Free energy of a spin-1 Heisenberg cluster of seven sites

Quantum spins a, b, c, d, e, f, g of size 1 have H = ΣJ S·S′ = 2 (a·b + b·e + d·e + f·g) + a·c + b·c + c·d + c·f + c·g. With ħ and Boltzmann's constant 1, bound F = −T ln Z at T = 4.

Bounds are rounded outwards (lower ones down, upper ones up), and the gaps between them come from the printed numbers.

There are 3⁷ = 2187 states. With X = S(S + 1) = 2, the means mₙ of Hⁿ over them are m₁ = 0, m₂ = ΣJ²XX′/3 = (4×4×2² + 5×2²)/3 = 28 and, with two triangles, abc and cfg, m₃ = (2/3)ΣΠ(JX) − ΣJ³XX′/6 = (2/3)(2×16) − 148/6 = −10/3. Exact integer traces give the next ones as 18712/9, −5990/9, 6043304/27, −1274966/9.

Adding angular momenta, 2 b·(a + e) ≥ −6, c·(a + b + d + f + g) ≥ −6, 2 d·e ≥ −4 and 2 f·g ≥ −4, so H ≥ −20. Parallel spins give the ceiling 13.

Z/2187 is the mean over the spectrum of φ(x) = exp(−(1/4)x), whose derivatives alternate in sign. A Gauss, Radau or Lobatto rule replaces the spectrum by a few weighted nodes with the same first K moments. It fixes none, one or both of those two ends as nodes, and the others are the roots of an orthogonal polynomial. By Hermite's remainder it overestimates Z if it has a node at −20, and otherwise underestimates it.
K = 2: Radau gives (7/107) φ(−20) + (100/107) φ(7/5) ≈ 9.70927 + 0.65859, so F ≥ −40.116.
   Radau gives (169/197) φ(−28/13) + (28/197) φ(13) ≈ 1.4698 + 0.0055, so F ≤ −32.316.
K = 3: Lobatto gives 0.027196 φ(−20) + 0.8751 φ(−289/348) + 0.09774 φ(13) ≈ 4.036 + 1.077 + 0.004, so F ≥ −37.292.
   Gauss, from the roots of 42x² + 5x − 1176, gives 0.49438 φ(−5.3514) + 0.5056 φ(5.232) ≈ 1.8840 + 0.1367, so F ≤ −33.574.
K = 4: Radau, from the roots of 23286x² − 55490x − 570441, gives 0.0082778 φ(−20) + 0.59565 φ(−3.8994) + 0.39607 φ(6.282) ≈ 1.2285 + 1.5789 + 0.0824, so F ≥ −35.006.
   Radau, from the roots of 17961x² + 77879x − 339774, gives 0.3236 φ(−7.028) + 0.6324 φ(2.692) + 0.04399 φ(13) ≈ 1.875 + 0.323 + 0.002, so F ≤ −33.914.
K = 5: Lobatto, from the roots of x² + 2.0569x − 20.810, gives 0.003515 φ(−20) + 0.41546 φ(−5.7047) + 0.5467 φ(3.648) + 0.03431 φ(13) ≈ 0.522 + 1.729 + 0.220 + 0.001, so F ≥ −34.382.
   Gauss, from the roots of 38637x³ + 9690x² − 2867797x − 142530, gives 0.18463 φ(−8.7171) + 0.62275 φ(−0.049693) + 0.1926 φ(8.516) ≈ 1.6321 + 0.6305 + 0.0229, so F ≤ −34.067.
K = 6: Radau, from the roots of x³ − 2.83364x² − 66.8740x + 71.8709, gives 0.0013988 φ(−20) + 0.259816 φ(−7.44516) + 0.593454 φ(1.04549) + 0.1453 φ(9.233) ≈ 0.20760 + 1.67114 + 0.45696 + 0.01445, so F ≥ −34.180.
   Radau, from the roots of x³ + 6.2593x² − 48.171x − 117.35, gives 0.11216 φ(−9.9222) + 0.53005 φ(−2.0649) + 0.3361 φ(5.728) + 0.02173 φ(13) ≈ 1.3401 + 0.8882 + 0.0803 + 0.0008, so F ≤ −34.109.

Twenty traces took 4 s. Gaps are relative to −T ln 2187 − F, which is 3.36 at the last row's midpoint, and K = 11 is skipped.
K | F ≥ | F ≤ | gap
6 | −34.180 | −34.109 | 2.1%
7 | −34.135 | −34.120 | 0.45%
8 | −34.1258 | −34.1229 | 0.086%
9 | −34.12392 | −34.12345 | 0.014%
10 | −34.123618 | −34.123545 | 0.0022%
12 | −34.1235630 | −34.1235615 | 4.5×10⁻⁵%
For the lower bound at K = 6, the bond-by-bond floor −26 gives −34.240, and the floor −14.57 from a certified diagonalization gives −34.145.

The susceptibility has χT = tr M²e^(−H/T)/Z, with M = ΣSᶻ. The same rules bound that trace, on the spectrum weighted by M², and it is divided by the opposite bound on Z. The mean of M² over all states is ΣX/3 = 14/3, that of M²H is (2/9)ΣJXX′ = 104/9, and higher powers of H give 1412/9, 8516/9, 1077772/81, 8867956/81. With K = 12:
T | F ≥ | F ≤ | χT ≥ | χT ≤
16 | −123.919 | −123.918 | 3.995 | 3.996
8 | −63.259 | −63.258 | 3.424 | 3.425
4 | −34.124 | −34.123 | 2.547 | 2.548
2 | −21.370 | −21.367 | 1.539 | 1.543
1 | −17.05 | −16.66 | 0.54 | 1.54